Zero-point energy of singlet SiBr₂ with the exact kinetic energy

In singlet SiBr₂, let ρ₁ and ρ₂ be the vectors from the central Si to the two Br atoms, in units of 2.271 Å, and θ the angle between them. Put uᵢ = 1/|ρᵢ|, zᵢ = 1 − uᵢ and d = cos θ + 0.223. With the commonest isotopes and the centre of mass removed, in cm⁻¹,

H = −0.04142(∇₁² + ∇₂²) − (0.3418∇₁ + 0.3418∇₂)² + V₁ + V₂ + 0.04142(u₁² + u₂²)(287000d² + 119000d³) + W,
Vᵢ = 234000zᵢ² − 298000zᵢ³ + 10000000zᵢ⁶,
W = 59000z₁z₂ − 7300(z₁u₁d + z₂u₂d).

The potential was fitted to B3LYP/def2-TZVPP gradients near equilibrium, except for the sixth powers, which were added to keep each Vᵢ above most of its quadratic term. The rounded numbers define H. Bound the lowest of its levels E₀ ≤ E₁ ≤ … with zero angular momentum and no exchange symmetry imposed. All claims are about this model, not about experiment.

Bounds, including any figure marked "at least", are rounded outwards (lower ones down, upper ones up), and the coefficients of inequalities in the safe direction. Gaps and percentages come from the printed bounds.

Three steps lead to a solvable operator below H. The term with the sum of gradients is the central Si atom's kinetic energy, which is nonnegative and is dropped. By Sturm's theorem Vᵢ ≥ 190000zᵢ². And completing squares, 59000z₁z₂ ≥ −29500(z₁² + z₂²) and −7300zᵢuᵢd ≥ −7150zᵢ² − 45000·0.04142uᵢ²d².

At zero angular momentum ψ depends only on the lengths ρᵢ and on c = cos θ, and on ρ₁ρ₂ψ each −∇ᵢ² acts as −∂²/∂ρᵢ² + uᵢ²L², with L² = −∂_c(1 − c²)∂_c. What is left therefore separates, since both bonds see the same angular operator L² + 242000d² + 119000d³. Its lowest levels λ are at least 478.57, 1435.31 and 2389.68, as found in Legendre polynomials with the potential among high degrees replaced by its minimum.

Each bond is then a Kratzer problem k(−∂²/∂ρ² + λu²) + Dz², with levels D(1 − g/n²) for g = D/k and n = v + ½ + √(g + λ + ¼), v = 0, 1, …. For Si–Br, k = 0.04142 and D = 190000 − 29500 − 7150 = 153350, so g ≈ 3702320 and the lowest has n − √g ≈ 0.624420 and an energy of at least 99.48. Adding the two bonds' energies at the same λ, for quanta (v₁, v₂, angular), gives E₀ ≥ 198.96 from (0, 0, 0), E₁ ≥ 278.1 from (0, 0, 1), E₂ ≥ 357.02 from (0, 0, 2) and E₃ ≥ 358.07 from (0, 1, 0) (700 ms).

That bound on E₀ is 249 under the best upper bound below, or 56% of E₀. In the best trial state below (uncertified), the central atom's kinetic energy accounts for 150 of it, the lowered stretching curves for 35 and the cross terms for 29; the other 35 is gained by relaxing the state.

Temple's inequality needs a bound on E₁ above E₀ ≈ 447.7, and 278.1 is below it. Call the separable operator H₀. The levels of H₀ + t(H − H₀) rise with t, so a lower bound at one t holds at all larger t, and for H. If at some t a level's Ritz value is under the known bound on the next, Lehmann's method bounds that level and all lower ones from below. Starting from the separable state (0, 0, 5), with 520 functions (30 s):

t | known | Ritz value of the level beneath, at this t | new bounds
0.06 | E₁₄ ≥ 592.36 | 571.2 | E₁₃ ≥ 571.2, E₈ ≥ 561.7
0.18 | E₈ ≥ 561.7 | 557.1 | E₇ ≥ 557, E₅ ≥ 538.4
0.32 | E₅ ≥ 538.4 | 533.1 | E₄ ≥ 533.1, E₃ ≥ 526.7
0.4 | E₃ ≥ 526.7 | 519.7 | E₂ ≥ 519.6
0.78 | E₂ ≥ 519.6 | 513.7 | E₁ ≥ 513.7

Now take ρ₁^1217.2 exp(−1216ρ₁) ρ₂^1217.2 exp(−1216ρ₂) (1 − cos θ)^152(1 + cos θ)^96 times a polynomial in ρ₁, ρ₂ and cos θ. All integrals are rational multiples of its norm (4.3 s). The Ritz energy ε is an upper bound, and with E₁ ≥ 513.7 and the variance σ², Temple's lower bound is ε − σ²/(513.7 − ε), provided that the denominator is positive.

degree | functions | ε | σ² | Temple's bound | gap/E₀
0 | 1 | 475.3 | 12770 | 142.7 | 74%
2 | 10 | 451.4 | 2617 | 409.3 | 9.4%
4 | 35 | 448.3 | 549.9 | 439.8 | 1.9%
6 | 84 | 447.8 | 104.0 | 446.1 | 0.38%
8 | 165 | 447.69 | 17.94 | 447.41 | 0.063%
10 | 286 | 447.673 | 2.915 | 447.628 | 0.010%

So 447.628 ≤ E₀ ≤ 447.673 for singlet SiBr₂. The harmonic frequencies of this H are 389.789, 388.275 and 119.268, and half their sum, 448.666, is too high by at least 0.99. The best state has ⟨zᵢ⟩ = 0.00154 and ⟨d⟩ = −0.00034, uncertified.

Gaps and ratios use the printed bounds unless stated. Intermediate decimals and uncertified values are each rounded from full precision, but the half sum and the gain from relaxing use the printed ones. The final lower bound is the row of degree 10.